Barta and Temple with polynomials for a Coulomb potential in a ball

(a) A particle in the unit ball, with ψ = 0 on the boundary, has H = −∇² + V with V = −2/r (ħ²/2m = 1). E₀ is its lowest energy with angular momentum ℓ = 1. Enclose E₀.
(b) As in (a), with V = −4/r.

Bounds are rounded outwards (lower ones down, upper ones up), the second level without V is rounded down, and energy variances are rounded up. Gaps and percentages come from the rounded numbers as printed.

(a) Writing ψ = rYf(r), with Y a spherical harmonic, makes f a radial function in 5 dimensions, with ∇²f = f″ + 4f′/r and weight r⁴.

If f > 0 inside, Barta's inequality gives E₀ ≥ inf U, where U = Hf/f.

For f = (1 − r)(1 − 2r/3) = 1 − 5r/3 + 2r²/3, Hf = 14/(3r) − 10/3 − 4r/3, and
  r(3 − 2r)(U − 119/8) = 14 − 325r/8 + 119r²/4 = (119/4)(r − 325/476)² + 999/7616 ≥ 0
so E₀ ≥ 119/8 = 14.875.

For f = (1 − r)(1 − r²/2) = 1 − r − r²/2 + r³/2, Hf = 2/r + 7 − 8r − r², and
  r(2 − r²)(U − 77/5) = 4 − 64r/5 + 2r² + 77r³/5 = (r − 1/2)²(471/40 + 77r/5) + (45/8)(r − 13/30)² ≥ 0
so E₀ ≥ 77/5 = 15.4.

Without V the second level of this sector is j² > 59, with j the second zero of the Bessel function of order 3/2. As for hydrogen, −(1/12)∇² − 2/r ≥ −(1/2)²/(1/12) = −3, which leaves 11/12 of the kinetic energy. So H's second level is E₁ ≥ 649/12 − 3 > 51 = ρ. If E₁ ≥ ρ, then (H − E₀)(H − ρ) ≥ 0, so a state of mean energy η < ρ and variance σ² gives Temple's bounds η − σ²/(ρ − η) ≤ E₀ ≤ η.

For f = 1 − r − r²/2 + r³/2, (H − 16)f = 2/r − 9 + 8r + 7r² − 8r³. Averaging over the normalized measure, ⟨rⁿ⟩ = 5/(n + 5). Then
  ‖f‖² = ⟨1 − 2r + 2r³ − 3r⁴/4 − r⁵/2 + r⁶/4⟩ = 1 − 5/3 + 5/4 − 5/12 − 1/4 + 5/44 = 1/33
  (f, (H − 16)f) = ⟨2/r − 11 + 16r + 9r²/2 − 47r³/2 + 17r⁴/2 + 15r⁵/2 − 4r⁶⟩ = 5/2 − 11 + 40/3 + 45/14 − 235/16 + 85/18 + 15/4 − 20/11 = 157/11088
  ‖(H − 16)f‖² = ⟨4/r² − 36/r + 113 − 116r − 94r² + 256r³ − 79r⁴ − 112r⁵ + 64r⁶⟩ = 20/3 − 45 + 113 − 290/3 − 470/7 + 160 − 395/9 − 56 + 320/11 = 41/693
so η = 16 + (157/11088)/(1/33) = 5533/336 and σ² = (41/693)/(1/33) − (157/336)² < 1.74. Thus E₀ ≥ 5533/336 − 1.74/(51 − 5533/336) > 16.416.

So 16.416 ≤ E₀ ≤ 16.468, a gap of 0.26% of the kinetic energy (20.2). Numerically (uncertified) E₀ ≈ 16.4463. On the same scale the lower bounds 14.875, 15.400 and 16.416 miss it by 7.8%, 5.2% and 0.15%, and the upper by 0.11%.

(b) For f = (1 − r)(1 − 2r/3) = 1 − 5r/3 + 2r²/3, Hf = 8/(3r) − 8r/3, and
  r(3 − 2r)(U − 71/6) = 8 − 55r/2 + 71r²/3 = (71/3)(r − 165/284)² + 13/1136 ≥ 0
so E₀ ≥ 71/6 > 11.833.

As for hydrogen, −(1/6)∇² − 4/r ≥ −1²/(1/6) = −6, which leaves 5/6 of the kinetic energy. So H's second level is E₁ ≥ 295/6 − 6 > 43 = ρ.

For f = 1 − 3r/2 + 3r²/8 + r³/8, (H − 13)f = 2/r − 43/4 + 63r/4 − 43r²/8 − 13r³/8. Averaging over the normalized measure, ⟨rⁿ⟩ = 5/(n + 5). Then
  ‖f‖² = ⟨1 − 3r + 3r² − 7r³/8 − 15r⁴/64 + 3r⁵/32 + r⁶/64⟩ = 1 − 5/2 + 15/7 − 35/64 − 25/192 + 3/64 + 5/704 = 73/3696
  (f, (H − 13)f) = ⟨2/r − 55/4 + 261r/8 − 1049r²/32 + 11r³ + 153r⁴/64 − 41r⁵/32 − 13r⁶/64⟩ = 5/2 − 55/4 + 435/16 − 5245/224 + 55/8 + 85/64 − 41/64 − 65/704 = −37/4928
  ‖(H − 13)f‖² = ⟨4/r² − 43/r + 2857/16 − 2881r/8 + 2857r²/8 − 1075r³/8 − 1427r⁴/64 + 559r⁵/32 + 169r⁶/64⟩ = 20/3 − 215/4 + 2857/16 − 14405/48 + 14285/56 − 5375/64 − 7135/576 + 559/64 + 845/704 = 19/693
so η = 13 + (−37/4928)/(73/3696) = 3685/292 and σ² = (19/693)/(73/3696) − (111/292)² < 1.25. Thus E₀ ≥ 3685/292 − 1.25/(43 − 3685/292) > 12.578.

So 12.578 ≤ E₀ ≤ 12.620, a gap of 0.21% of the kinetic energy (20.4). Numerically (uncertified) E₀ ≈ 12.6082. On the same scale the lower bounds 11.833 and 12.578 miss it by 3.8% and 0.15%, and the upper by 0.058%.